The best shape of cluster for the Hubbard model on the face-centred cubic lattice at n = 1/2

Spin-½ electrons move on an infinite three-dimensional lattice. The bond vectors, in the lattice basis, are (1,0,0), (0,1,0), (0,0,1), (1,0,−1), (1,−1,0), (0,1,−1). Each site has twelve bonds.

  H = −Σ_bonds t T_ij + Σ_sites U d_i,

with T_ij = Σ_σ (c†_iσ c_jσ + h.c.), n_i = n_i↑ + n_i↓ and d_i = n_i↑ n_i↓. Here t = 1 and U = 8. There are n = 1/2 electrons per site, and e is the ground-state energy per site.

Which of these clusters of four sites gives the highest lower bound on e? Sites are named by position, so 100 is the site at (1,0,0).
  (a) 011 012 100 101
  (b) 010 011 012 101
  (c) 001 002 010 100
  (d) 010 011 100 101
  (e) 010 011 100 110
  (f) 000 001 010 100

Bounds are rounded outwards (lower ones down, upper ones up), and a tiny safety margin can shift even round values. Gaps come from the printed numbers.

Averaging a ground state over the lattice's symmetries keeps its energy and gives equivalent terms equal means. So if a cluster operator h has the same total coefficient, for each type of term, as one cell of H − μ Σ n_i, then e − 0.5μ = ⟨h⟩, which is at least the lowest level λ of h over all sectors of particle number and Sᶻ. Each bound has its own best μ, and a cluster's means refer to a mixture of the lowest states of h with the right density. A cell has six bonds, so with the sites numbered as listed, equal weights are:
cluster | bonds | shape | weight of a bond | of a site
(a) | 12 14 34 | path | 2 | 1/4
(b) | 12 23 24 | star | 2 | 1/4
(c) | 12 13 14 34 | triangle, one dangling site | 3/2 | 1/4
(d) | 12 13 24 34 | 4-ring | 3/2 | 1/4
(e) | 12 13 14 24 34 | two triangles | 6/5 | 1/4
(f) | 12 13 14 23 24 34 | complete graph | 1 | 1/4

Upper bounds come from trial states. Uncorrelated sites, filled at random so as to minimize just the on-site terms, have energy 0. A Hartree–Fock state with no appreciable local spins and about equal densities on all sites gives e ≤ −2.0206. Separate rods holding 13/24 of the bonds, in matrix-product states of bond dimension 50, give e ≤ −1.5069. A gap is the distance from a lower bound to −2.0206, relative to the energy 2.0206 gained over the uncorrelated sites.

Each bound is at its best μ. N lists the particle numbers in one optimal mixture, with uncertified probabilities.
cluster | equal weights | optimized weights | gap | N | seconds
(a) | −5.9747 | −5.5909 | 177% | 2 | <0.1
(b) | −6.3511 | −5.5826 | 176% | 2 | <0.1
(c) | −6.0069 | −5.5826 | 176% | 2 | <0.1
(d) | −5.5909 | −5.5909 | 177% | 2 | <0.1
(e) | −5.7041 | −5.5826 | 176% | 2 | <0.1
(f) | −5.5826 | −5.5826 | 176% | 2 | <0.1

Clusters (b), (c), (e) and (f) tie for best after optimization, while with equal weights (f) is best. Reweighting helps (b) most, by 0.7685.

For (b), at μ = −2.3, h is the sum over rows of the coefficient times the average of the operators.
operators | equal share | mean at equal shares (uncertified) | optimized coefficient, rounded
d_i, total 8:
  d_1, d_3, d_4 | 3/4 | 0.02 | 3.17
  d_2 | 1/4 | 0.19 | 4.83
n_i, total 2.3:
  n_1, n_3, n_4 | 3/4 | 0.36 | −0.65
  n_2 | 1/4 | 0.91 | 2.95
The terms that leave no choice add −6(T_12 + T_23 + T_24)/3.
With 0, 1, 2, … electrons the lowest levels are about 0.00, −2.44, −4.433, −4.425, −4.33, −3.58, −2.83, 3.39, 12.60. The proved minimum gives e ≥ −4.4326 − 2.3 × 0.5 = −5.5826. Equal weights let ⟨n_2⟩ exceed ⟨n_1⟩ by 0.55, and the optimum brings both to about 0.50.

The gap 3.5620 of (b) splits among the terms of H by the difference of their uncertified means:
term | coefficient per site | mean in the bound | in the best trial state | part of the gap
T_ij | −6 | 0.98799 | 0.42011 | 3.407
d_i | 8 | 0.04317 | 0.06250 | 0.155

Two shapes can share H, each adding its own λ. Pairing (b) with (a), (c), (d), (e) or (f) gains nothing at this precision.

Result: −5.5826 ≤ e ≤ −2.0206, a gap of 176%. The lower bound comes from cluster (b), as worked above.

With U set to zero, the optimized bounds become (a) −6.0001, (b) −6.0001, (c) −6.0001, (d) −6.0001, (e) −6.0001 and (f) −6.0001, so now (a), (b), (c), (d), (e) and (f) tie for best.